Cutting an acyclic C₁₂H₁₄ non-Kekulé diradical into fragments: lower bounds in the Hubbard model

The molecule is C₁₂H₁₄, with the SMILES [CH2]C(=C)C=CC(=C)C=CC([CH2])=C. Its 12 carbons, numbered in that order, have one π orbital each, and the 11 bonds are 1–2–3, 4–5–6–7, 8–9–10–11, 2–4, 6–8 and 10–12. The Hamiltonian is H = −t Σ hᵢⱼ + U Σ nᵢ↑nᵢ↓, where hᵢⱼ = Σσ (c†ᵢσ cⱼσ + h.c.) hops along a bond. Here t = 1 and U = 4, so energies are in units of t.

We bound E₀, the lowest energy of this finite lattice model with 12 π electrons, using interacting pieces of at most five atoms.

Bounds are rounded outwards (lower ones down, upper ones up). Gaps and percentages come from the printed numbers.

From above, the best determinant found, with Sᶻ = 1, gives −5.090 and a Lanczos vector of spin 1 over 853,776 determinants gives E₀ ≤ −6.129, with a hopping energy of −10.3. For a lower bound, put xᵢ = nᵢ − 1 and qᵢ = xᵢ²/2. Since Σxᵢ = 0, the on-site terms equal 4Σqᵢ. If H is cut into pieces, E₀ is at least the sum of their lowest eigenvalues, each taken over all electron numbers N and spins S (Anderson's bound).

Start with the bonds. Each term is shared equally among those of the 11 pieces that contain it. Like pieces share a row.

piece | how many | N, S | energy ≥
−h₁₂ + 4q₁ + (4/3)q₂ | 5 | 2, 0 | −1.0704
−h₂₄ + (4/3)q₂ + 2q₄ | 4 | 2, 0 | −1.3334
−h₄₅ + 2(q₄ + q₅) | 2 | 2, 0 | −1.2361

So E₀ ≥ −5×1.0704 − 4×1.3334 − 2×1.2361 = −13.1578. The pieces' ground states disagree: ⟨q₂⟩ is 0.111 in {1, 2} but 0.154 in {2, 4} (the symmetry-averaged trial state has 0.119). Moving a little of a term to the piece where it contributes the higher energy raises the sum.

The next table tunes the shares, then adds a free-electron piece that spans the whole graph (its minimum is −Σ|one-electron levels|), and then lets overlapping pieces trade terms Sᵢ·Sⱼ, xᵢxⱼ and longer hops that cancel in the sum. A piece that lies inside a larger one is dropped.

pieces | how many | atoms in each | equal | tuned | free piece | trades | gap/hopping energy | seconds
bonds | 11 | 2 | −13.158 | −13.060 | −10.551 | −10.551 | 43% | 0.5
stars (an atom and its neighbours) | 7 | 3–4 | −7.715 | −6.741 | −6.741 | −6.728 | 5.8% | 0.8
connected triples | 13 | 3 | −8.745 | −8.019 | −8.010 | −7.907 | 17% | 0.9
connected sets of four | 13 | 4 | −8.299 | −6.658 | −6.658 | −6.483 | 3.4% | 1.4
bonds with all their neighbours | 6 | 4–5 | −7.613 | −6.431 | −6.431 | −6.375 | 2.4% | 1

For the bonds with all their neighbours, the three steps remove 80%, 0% and 4% of the equal shares' gap.

Here is a whole certificate on the bonds with all their neighbours, with the shares from the column “trades” rounded. Copies are images under the symmetries of H. A piece's slack is its mean in the symmetry-averaged trial state less its bound.

piece | copies | N, S | energy ≥ | slack
−(h₁₂ + h₂₃) − 0.85h₂₄ − 0.49h₄₅ + 4(q₁ + q₃) + 4.03q₂ + 2.89q₄ − 0.18q₅ + 0.06x₂x₄ − 0.15x₂x₅ − 0.7x₄x₅ + 0.17S₂·S₄ + 0.28S₂·S₅ − 0.12S₄·S₅ | 2 | 4, 1 or 6, 1 | −1.847 | 0.038
−0.14h₂₄ − 0.03h₂₆ − 0.18h₄₅ − 0.25h₅₆ − 0.03q₂ + 1.17q₄ + 1.92q₅ + 0.02q₆ − 0.06x₂x₄ + 0.15x₂x₅ + 0.9x₄x₅ + 0.01x₄x₆ − 0.09x₅x₆ − 0.17S₂·S₄ − 0.28S₂·S₅ + 0.15S₄·S₅ + 0.1S₄·S₆ − 0.05S₅·S₆ | 2 | 4, 0 | −0.361 | 0.025
−0.32h₄₅ − 0.01h₄₈ − 0.42h₅₆ − 0.48h₆₇ − 0.31h₆₈ − 0.06q₄ + 2.18q₅ + 1.98q₆ + 2q₇ + 0.08q₈ − 0.2x₄x₅ − 0.01x₄x₆ + 0.35x₅x₆ + 0.34x₅x₇ − 0.26x₆x₈ − 0.34x₇x₈ − 0.03(S₄·S₅ + S₅·S₆) − 0.1S₄·S₆ − 0.2S₅·S₇ + 0.08S₆·S₈ + 0.2S₇·S₈ | 2 | 5, 1/2 | −0.903 | 0.044
−0.01(h₂₄ + h₄₅ + h₈₉ + h₉,₁₀) + 0.03(h₂₆ + h₆,₁₀) + 0.01(h₄₈ + h₅₉) − 0.02(h₅₆ + h₆₈) − 0.04h₆₇ | 1 | free | −0.191 | 0.072

So E₀ ≥ −2×1.847 − 2×0.361 − 2×0.903 − 0.191 = −6.413. The slacks of all copies add up to 0.286, which is this certificate's gap up to rounding, and 31% of that lies in the piece on {4, 5, 6, 7, 8} and its image. The best entry in the table of all the cuts gives −6.375 ≤ E₀ ≤ −6.129.